Classical Heisenberg spins on the stretched triangular lattice, with J₁, J₂, J₃, J₅ and J₆

The infinite stretched triangular lattice consists of the integer points (x, y) with x + y even, with metric R² = x² + 5y². Each site has a classical unit vector S in three dimensions, and H = Σ J Sᵢ·Sⱼ, counting each pair once, with couplings labelled by symmetry class.

class | R² | example | pairs per site
1 | 4 | (0,0) to (2,0) | 1
2 | 6 | (0,0) to (1,1) | 2
3 | 14 | (0,0) to (3,1) | 2
5 | 20 | (0,0) to (0,2) | 1
6 | 24 | (0,0) to (2,2) | 2

Bound the ground-state energy per site, E₀, for (J₁, J₂, J₃, J₅, J₆) = (8, 3, 2, 5, 1), (−8, −6, 1, 1, 6), (5, 4, −1, −2, 1) and (6, 1, 6, 5, 1).

Decimal bounds are rounded outwards (lower ones down, upper ones up). Gaps come from the printed bounds.

The Luttinger–Tisza method relaxes |S| = 1 on every site to ⟨|S|²⟩ = 1 on average. The energy is then a quadratic form in Fourier modes, so E₀ ≥ min λ(k), where λ is Λ = ½ Σ J e^(ik·r), summed over the separations r. Here k·r = ux + vy.
Λ = J₁ cos 2u + 2J₂ cos u cos v + 2J₃ cos 3u cos v + J₅ cos 2v + 2J₆ cos 2u cos 2v

Symmetric points of the zone give:
k₁ = (0°, 0°): J₁ + 2J₂ + 2J₃ + J₅ + 2J₆
k₂ = (90°, 90°): 2J₆ − J₁ − J₅
k₃ = (0°, 180°): J₁ − 2J₂ − 2J₃ + J₅ + 2J₆

For (8, 3, 2, 5, 1), in terms of each class's mean C = ⟨Sᵢ·Sⱼ⟩, the energy per site is E = 8C₁ + 6C₂ + 4C₃ + 5C₅ + 2C₆ ≥ −25. A squared sum of the spins a, b, c, … of a cluster is never negative, and averaging it over the cluster's symmetry images constrains these means. Brackets give the classes of its pairs. Elaborate squares can do better than simple ones, but are listed only where they match the best bound from λ.
On the rectangle a (0,0), b (2,0), c (0,2), d (2,2) [ab, cd in class 1; ac, bd in 5; ad, bc in 6], ⟨|a + b + c + d|²⟩ = 4 + 4C₁ + 4C₅ + 4C₆, so L₁ = 1 + C₁ + C₅ + C₆ ≥ 0.
On the rhombus a (1,−1), b (0,0), c (2,0), d (1,1) [bc in 1; ab, ac, bd, cd in 2; ad in 5], ⟨|a + b + c + d|²⟩ = 4 + 2C₁ + 8C₂ + 2C₅, so L₂ = 2 + C₁ + 4C₂ + C₅ ≥ 0.
On a (0,0), b (1,1), c (3,1), d (0,2) [bc in 1; ab, bd in 2; ac, cd in 3; ad in 5], ⟨|a + b + c + d|²⟩ = 4 + 2C₁ + 4C₂ + 4C₃ + 2C₅, so L₃ = 2 + C₁ + 2C₂ + 2C₃ + C₅ ≥ 0. So E + 11 = 2L₁ + (1/2)L₂ + 2L₃ + (7/2)(1 + C₁) + (1/2)(1 + C₅) ≥ 0.
In floating point, λ = 25, −11, 5 at the symmetric points. The least found is −11, at k₂.
Collinear spins at azimuth k·r on the site at r, with k = (90°, 90°), all at polar angle 90° (as whenever none is given), have C = (−1, 0, 0, −1, 1) and E = −11. So E₀ = −11. Relative to the size of the upper bound, the gaps were 127% (bonds) and 0 (squares). The lower bound used only ⟨|S|²⟩ = 1, so it holds for every mode. The uniform mode has eigenvalue 25, so at magnetization M, E ≥ −11 + 36M², and a field h ≥ 72, which adds −hM, saturates the spins.

For (−8, −6, 1, 1, 6), E = −8C₁ − 12C₂ + 2C₃ + C₅ + 12C₆ ≥ −35.
On a (0,0), b (2,0), c (1,1), d (0,2) [ab in 1; ac, bc, cd in 2; ad in 5; bd in 6], L₄ = ⟨|a + b − c + 2d|²⟩ = 7 + 2C₁ − 8C₂ + 4C₅ + 4C₆ ≥ 0.
On the sites of L₁, ⟨|a − b − c + d|²⟩ = 4 − 4C₁ − 4C₅ + 4C₆, so L₅ = 1 − C₁ − C₅ + C₆ ≥ 0.
On the sites of L₃, ⟨|a − b + c + d|²⟩ = 4 − 2C₁ − 4C₂ + 4C₃ + 2C₅, so L₆ = 2 − C₁ − 2C₂ + 2C₃ + C₅ ≥ 0. So E + 89/4 = (5/4)L₄ + 5L₅ + L₆ + (9/2)(1 − C₁) + 2(1 + C₆) ≥ 0.
Here λ = −5, 19, 15 at the symmetric points. A numerical search suggests the line k = (0, q). Along it, with t = cos q, λ = 26t² − 10t − 21, which is least at t = 5/26, where it is −571/26. The least found is −21.9615, at k = (0°, 78.9°). A grid of N steps along each reciprocal period misses at most B(2π/N)²/8, where B sums bounds on Λ's second derivatives in those phases. With B = 110, the grids N = 8, 64, 8192 (refined only where needed, in interval arithmetic) have the least λ = −21, −21.9613, −21.9615, and so prove E₀ ≥ −29.5, −22.10, −21.9616.
Coplanar spins with k = (0°, 78.9°) have C = (1, 0.19252, 0.19252, −0.92587, −0.92587) and E ≤ −21.9615. So −21.9616 ≤ E₀ ≤ −21.9615. The gaps were 59% (bonds), 1.3% (squares) and 0.00046% (Luttinger–Tisza, all from the grid and rounding).

For (5, 4, −1, −2, 1), E = 5C₁ + 8C₂ − 2C₃ − 2C₅ + 2C₆ ≥ −19.
On (−2,0), (0,0), (1,1) [ab in 1; bc in 2; ac in 3], ⟨|2a + b − c|²⟩ = 6 + 4C₁ − 2C₂ − 4C₃, so L₇ = 3 + 2C₁ − C₂ − 2C₃ ≥ 0.
On (0,0), (2,0), (1,1) [ab in 1; ac, bc in 2], L₈ = ⟨|a + b + c|²⟩ = 3 + 2C₁ + 4C₂ ≥ 0.
On (1,−1), (0,0), (3,1) [ab in 2; bc in 3; ac in 6], ⟨|a − b + 2c|²⟩ = 6 − 2C₂ − 4C₃ + 4C₆, so L₉ = 3 − C₂ − 2C₃ + 2C₆ ≥ 0.
On the sites of L₄, L₁₀ = ⟨|a + 2b + c + d|²⟩ = 7 + 4C₁ + 8C₂ + 2C₅ + 4C₆ ≥ 0. So E + 97/8 = (1/4)L₇ + 2L₈ + (3/4)L₉ + (1/8)L₁₀ + (9/4)(1 − C₅) ≥ 0.
Here λ = 11, −1, −1 at the symmetric points. A numerical search suggests the line k = (q, 180°). Along it, with t = cos q, λ = 8t³ + 14t² − 14t − 9, which is least at t = 0.3777. The least found is −11.8595, at k = (67.8°, 180°). With B = 46, the grids N = 8, 64, 8192 have the least λ = −10.4853, −11.8590, −11.8595, and so prove E₀ ≥ −14.1, −11.915, −11.8596.
Coplanar spins with k = (67.8°, 180°) have C = (−0.7145, −0.3778, 0.9178, 1, −0.7145) and E ≤ −11.8595. So −11.8596 ≤ E₀ ≤ −11.8595. The gaps were 60% (bonds), 2.2% (squares) and 0.00084% (Luttinger–Tisza, all from the grid and rounding).

For (6, 1, 6, 5, 1), E = 6C₁ + 2C₂ + 12C₃ + 5C₅ + 2C₆ ≥ −27.
On a (0,0), b (2,0), c (1,1), d (0,2), e (2,2) [ab, de in 1; ac, bc, cd, ce in 2; ad, be in 5; ae, bd in 6], L₁₁ = ⟨|a + b − c + d + e|²⟩ = 5 + 4C₁ − 8C₂ + 4C₅ + 4C₆ ≥ 0.
On the sites of L₃, L₁₂ = ⟨|a + b + 2c + d|²⟩ = 7 + 4C₁ + 4C₂ + 8C₃ + 2C₅ ≥ 0.
On (0,0), (3,1), (0,2) [ab, bc in 3; ac in 5], ⟨|a + 2b + c|²⟩ = 6 + 8C₃ + 2C₅, so L₁₃ = 3 + 4C₃ + C₅ ≥ 0.
On the sites of L₁₃, L₁₄ = ⟨|a + b + c|²⟩ = 3 + 4C₃ + 2C₅ ≥ 0.
On a (0,0), b (2,0), c (3,1), d (0,2) [ab in 1; bc in 2; ac, cd in 3; ad in 5; bd in 6], ⟨|a + b + c + d|²⟩ = 4 + 2C₁ + 2C₂ + 4C₃ + 2C₅ + 2C₆, so L₁₅ = 2 + C₁ + C₂ + 2C₃ + C₅ + C₆ ≥ 0. So E + 12 = (1/3)L₁₁ + L₁₂ + (1/3)L₁₃ + (1/3)L₁₄ + (2/3)L₁₅ ≥ 0.
Here λ = 27, −9, −1 at the symmetric points. The least found is −11.5419, at k = (67.5°, 44°). With B = 88, the grids N = 8, 64, 8192 have the least λ = −11.2426, −11.5408, −11.5419, and so prove E₀ ≥ −18.1, −11.65, −11.5420.
Coplanar spins with k = (67.5°, 44°) have C = (−0.70711, 0.27528, −0.66458, 0.03490, −0.02468) and E ≤ −11.5419. So −11.5420 ≤ E₀ ≤ −11.5419. The gaps were 134% (bonds), 4.0% (squares) and 0.00087% (Luttinger–Tisza, all from the grid and rounding).